Ground state of 6 logarithmic charges on the interval (−1, 1) beside 3 fixed charges

6 classical unit charges move on the interval (−1, 1), with the pair energy −ln|x − x′|. Each also has the energy U(x) = −ln|x + 1| − 5 ln|x| − 2 ln|x − 1|, from a charge 1 fixed at −1, a charge 5 fixed at 0 and a charge 2 fixed at 1. Find the lowest energy E₀, and how many charges lie on each side of 0.

Bounds, including the cost of any other n, are rounded outwards (lower ones down, upper ones up). Gaps come from the printed bounds.

With the order fixed, and the number n of charges left of 0, every term is convex, so the energy lies above its tangent plane and a stationary point is that sector's minimum. Following Stieltjes, let y = Π(x − x_i). The force on x_i from the other mobile charges is y″/(2y′), and must equal U′ = −1/(x + 1) − 5/x − 2/(x − 1). So (x³ − x)y″ + (16x² + 2x − 10)y′ vanishes at all 6 zeros of y, and is a multiple of y. The leading power fixes the factor as 126x + λ, with λ still free.

Moving 126xy to the left leaves a tridiagonal eigenvalue problem for λ:
1 ↦ −126x
x ↦ −110x² + 2x − 10
x² ↦ −92x³ + 4x² − 22x
x³ ↦ −72x⁴ + 6x³ − 36x²
x⁴ ↦ −50x⁵ + 8x⁴ − 52x³
x⁵ ↦ −26x⁶ + 10x⁵ − 70x⁴
x⁶ ↦ 12x⁶ − 90x⁵
The leading minors of λ minus this matrix, by the three-term recursion, are
λ
λ² − 2λ − 1260
λ³ − 6λ² − 3672λ + 5040
λ⁴ − 12λ³ − 6948λ² + 33696λ + 4142880
λ⁵ − 20λ⁴ − 10596λ³ + 111744λ² + 17621280λ − 52012800
λ⁶ − 30λ⁵ − 13896λ⁴ + 259704λ³ + 40821840λ² − 346161600λ − 13979952000
λ⁷ − 42λ⁶ − 15876λ⁵ + 473256λ⁴ + 62500032λ³ − 1097504640λ² − 51059808000λ + 289469376000

The last has 7 real roots. Each gives a y with a different n, as isolating its zeros in interval arithmetic shows, so every sector is covered. Σx and E use the unrounded zeros.
λ | Σx | zeros | n | E, at least
−97.269 | −4.203 | −0.971, −0.903, −0.801, −0.669, −0.515, −0.344 | 6 | 36.8953
−62.151 | −2.852 | −0.966, −0.886, −0.767, −0.611, −0.424, 0.802 | 5 | 28.1877
−28.228 | −1.547 | −0.959, −0.864, −0.719, −0.523, 0.661, 0.857 | 4 | 23.8482
5.259 | −0.259 | −0.949, −0.831, −0.64, 0.538, 0.737, 0.886 | 3 | 23.636300
39.149 | 1.044 | −0.933, −0.769, 0.434, 0.625, 0.783, 0.905 | 2 | 27.5243
74.211 | 2.393 | −0.899, 0.351, 0.525, 0.681, 0.815, 0.919 | 1 | 35.6712
111.029 | 3.809 | 0.287, 0.441, 0.589, 0.724, 0.839, 0.929 | 0 | 48.4542
Each sector attains its E, so 23.636300 ≤ E₀ ≤ 23.636301, with n = 3. Any other n costs at least 0.21 more. For n = 3, y ≈ x⁶ + 0.2593x⁵ − 1.775x⁴ − 0.3197x³ + 1.001x² + 0.09317x − 0.1772.

Cluster bounds, for comparison. Averaging over all subsets of m charges, E is 30/(m(m − 1)) times the mean energy of a subset in the weaker field tU, with t = (m − 1)/5. The same equation gives a subset's minimum. The last column is the gap per pair, relative to the unit coupling.
m | t | best positions | minimum | factor | lower bound | gap
2 | 1/5 | −0.896, 0.796 | 0.52757 | 15 | 7.913 | 105%
3 | 2/5 | −0.937, −0.632, 0.8 | 3.40776 | 5 | 17.038 | 44%
4 | 3/5 | −0.936, −0.705, 0.6, 0.863 | 8.06843 | 5/2 | 20.171 | 23%
5 | 4/5 | −0.951, −0.814, −0.592, 0.637, 0.86 | 14.60902 | 3/2 | 21.913 | 11%